Ground-state bootstrap of a loop of three Josephson junctions

Superconducting islands 1 and 2 and the ground, 0, are joined by the junctions 1–0, 1–2 (flux phase π/2) and 2–0. A junction of the default area, 1, has capacitance C and Josephson energy 10, in units of e²/2C. A further capacitance 0.5C joins 1–2. H = 4nᵀc⁻¹n + V, where c is the capacitance matrix in units of C, nⱼ = −i ∂/∂φⱼ counts Cooper pairs, with no cut-off, and
  V = −10 cos φ₁ − 10 cos φ₂ + 10 sin(φ₁ − φ₂).
Bound the ground energy E₀ on both sides.

Bounds, including derived ones, are rounded outwards (lower ones down, upper ones up). Gaps and growth factors come from the printed numbers, and keep two significant digits.

Here c = [2.5, −1.5; −1.5, 2.5], so the charging energy is 2.5n₁² + 3n₁n₂ + 2.5n₂². The ground state is invariant under (φ₁, φ₂) → (−φ₂, −φ₁). For an angle θ, write i[H, θ] = 2κm with [θ, m] = i, and V′ = i[m, V]. The stationarity of m sin tθ is the recursion 2κt⟨m cos tθ m⟩ = ⟨V′ sin tθ⟩ − ½κt³⟨cos tθ⟩. For instance, at t = 1:
  θ = φ₁: κ = 2.5, m = n₁ + 0.6n₂, V′ = 10 sin φ₁ + 6 sin φ₂ + 4 cos(φ₁ − φ₂)
    ⟨m cos θ m⟩ = 1 − 0.25⟨cos φ₁⟩ + 0.4⟨sin φ₂⟩ − ⟨cos 2φ₁⟩ − 0.6⟨cos(φ₁ + φ₂)⟩ + 0.6⟨cos(φ₁ − φ₂)⟩ + 0.4⟨sin(2φ₁ − φ₂)⟩
  θ = φ₁ − φ₂: κ = 2, m = 0.5n₁ − 0.5n₂, V′ = 5 sin φ₁ − 5 sin φ₂ + 10 cos(φ₁ − φ₂)
    ⟨m cos θ m⟩ = 0.625⟨cos φ₁⟩ + 0.625⟨cos φ₂⟩ − 0.25⟨cos(φ₁ − φ₂)⟩ − 0.625⟨cos(2φ₁ − φ₂)⟩ − 0.625⟨cos(φ₁ − 2φ₂)⟩ + 1.25⟨sin(2φ₁ − 2φ₂)⟩

For a real periodic F, H is the local energy ε = (H exp F)/exp F plus a positive form in the operators ∂ⱼ − ∂ⱼF. Take
  F = 1.1 cos φ₁ + 1.1 cos φ₂ − 1.1 sin(φ₁ − φ₂)
  ∂₁F = −1.1 sin φ₁ − 1.1 cos(φ₁ − φ₂)
  ∂₂F = −1.1 sin φ₂ + 1.1 cos(φ₁ − φ₂)
  ε = −4.235 − 7.25 cos φ₁ + 1.21 sin φ₁ − 7.25 cos φ₂ − 1.21 sin φ₂ + 1.5125 cos 2φ₁ + 1.815 cos(φ₁ + φ₂) − 1.815 cos(φ₁ − φ₂) + 7.8 sin(φ₁ − φ₂) + 1.5125 cos 2φ₂ − 1.21 sin(2φ₁ − φ₂) − 1.21 sin(φ₁ − 2φ₂) − 1.21 cos(2φ₁ − 2φ₂)
A sum of squares proves ε ≥ −19.7, so E₀ ≥ −19.7. With more harmonics,
  F = 1.35 cos φ₁ + 1.35 cos φ₂ − 0.07 cos 2φ₁ − 0.02 cos(φ₁ + φ₂) + 0.1 cos(φ₁ − φ₂) − 1.25 sin(φ₁ − φ₂) − 0.07 cos 2φ₂
  ε = −6.17935 − 6.1795 cos φ₁ + 1.6875 sin φ₁ − 6.1795 cos φ₂ − 1.6875 sin φ₂ + 1.578125 cos 2φ₁ + 2.60175 cos(φ₁ + φ₂) − 2.55615 cos(φ₁ − φ₂) + 7.5 sin(φ₁ − φ₂) + 1.578125 cos 2φ₂ − 0.4725 cos 3φ₁ − 0.3915 cos(2φ₁ + φ₂) + 0.4185 cos(2φ₁ − φ₂) − 1.6875 sin(2φ₁ − φ₂) − 0.3915 cos(φ₁ + 2φ₂) + 0.4185 cos(φ₁ − 2φ₂) − 1.6875 sin(φ₁ − 2φ₂) − 0.4725 cos 3φ₂ + 0.0245 cos 4φ₁ + 0.0112 cos(3φ₁ + φ₂) − 0.014 cos(3φ₁ − φ₂) + 0.175 sin(3φ₁ − φ₂) + 0.031 cos(2φ₁ + 2φ₂) − 1.5819 cos(2φ₁ − 2φ₂) − 0.25 sin(2φ₁ − 2φ₂) + 0.0112 cos(φ₁ + 3φ₂) − 0.014 cos(φ₁ − 3φ₂) + 0.175 sin(φ₁ − 3φ₂) + 0.0245 cos 4φ₂
Now ε ≥ −18.92, so E₀ ≥ −18.92.

At level L, an operator O combines products of up to L of V's exponentials, and of up to L − 1 with one nⱼ. Every state has ⟨O†O⟩ ≥ 0, and the ground state is stationary and has ⟨O†[H, O]⟩ ≥ 0 too. The least and greatest ⟨H⟩ that they allow bound E₀, by exactly checked semidefinite duals. The gap is from the lower bound to the best trial energy, relative to the zero-point energy, E₀ − min V ≈ 7.45.

L | operators | lower, from ⟨O†O⟩ alone | lower | upper | gap | seconds
1 | 9 | −19.00 | −18.94 | none | 0.055 | 0.08
2 | 33 | −18.540 | −18.5311 | −17.72 | 2.5×10⁻⁴ | 0.4
3 | 75 | −18.52995 | −18.529256 | −18.518 | 3.9×10⁻⁶ | 5

Trial states give E₀ ≤ −17.17 (a product state) and E₀ ≤ −18.529227 (all |nⱼ| ≤ 15). With constraints left out at level 2:

restriction | lower | distance from the best trial energy grows by
no exponential multiplies an nⱼ | −18.587 | ×31
only multiples of one term's angle | −18.5327 | ×1.9
⟨O†[H, O]⟩ ≥ 0 only at level 1, stationarity kept | −18.5390 | ×5.2
no product of two exponentials | −18.552 | ×12
no new operator uses φ₁ or φ₂ | −18.74 | ×110

The constraints bound other means too. The last two columns are uncertified.

mean of | certified at level 2, with ⟨H⟩ ≤ the trial energy | an optimum of ⟨O†O⟩ ≥ 0 at level 1 | product state
cos φ₁ | [0.73010, 0.73043] | 0.73 | 0.76
sin(φ₁ − φ₂) | [−0.74868, −0.74832] | −0.75 | −0.62
n₁² | [1.0667, 1.0690] | 0.94 | 0.83
n₁n₂ | [−0.5936, −0.5916] | −0.52 | 0 within 10⁻⁴
cos(φ₁ − φ₂) | [0.42304, 0.42334] | 0.42 | 0.41

O = −cos φ₁ − sin φ₁ + cos φ₂ − sin φ₂ has zero mean, ⟨O[H, O]⟩ ≤ 11.221 and ⟨O²⟩ ≥ 1.433, so E₁ − E₀ ≤ 7.831 (diagonalization gives 6.583). With a flux phase of 0 on junction 1–2 instead, level 2 and a trial state put E₀ in [−21.9585, −21.9561], lower by at least 3.42. With a flux phase of π on junction 1–2 instead, level 2 and a trial state put E₀ in [−9.802, −9.776], higher by at least 8.72. The harmonic approximation min V + ½Σω, with min V ≈ −25.981 and ω ≈ 7.21, 8.32, gives −18.216, which is provably too high.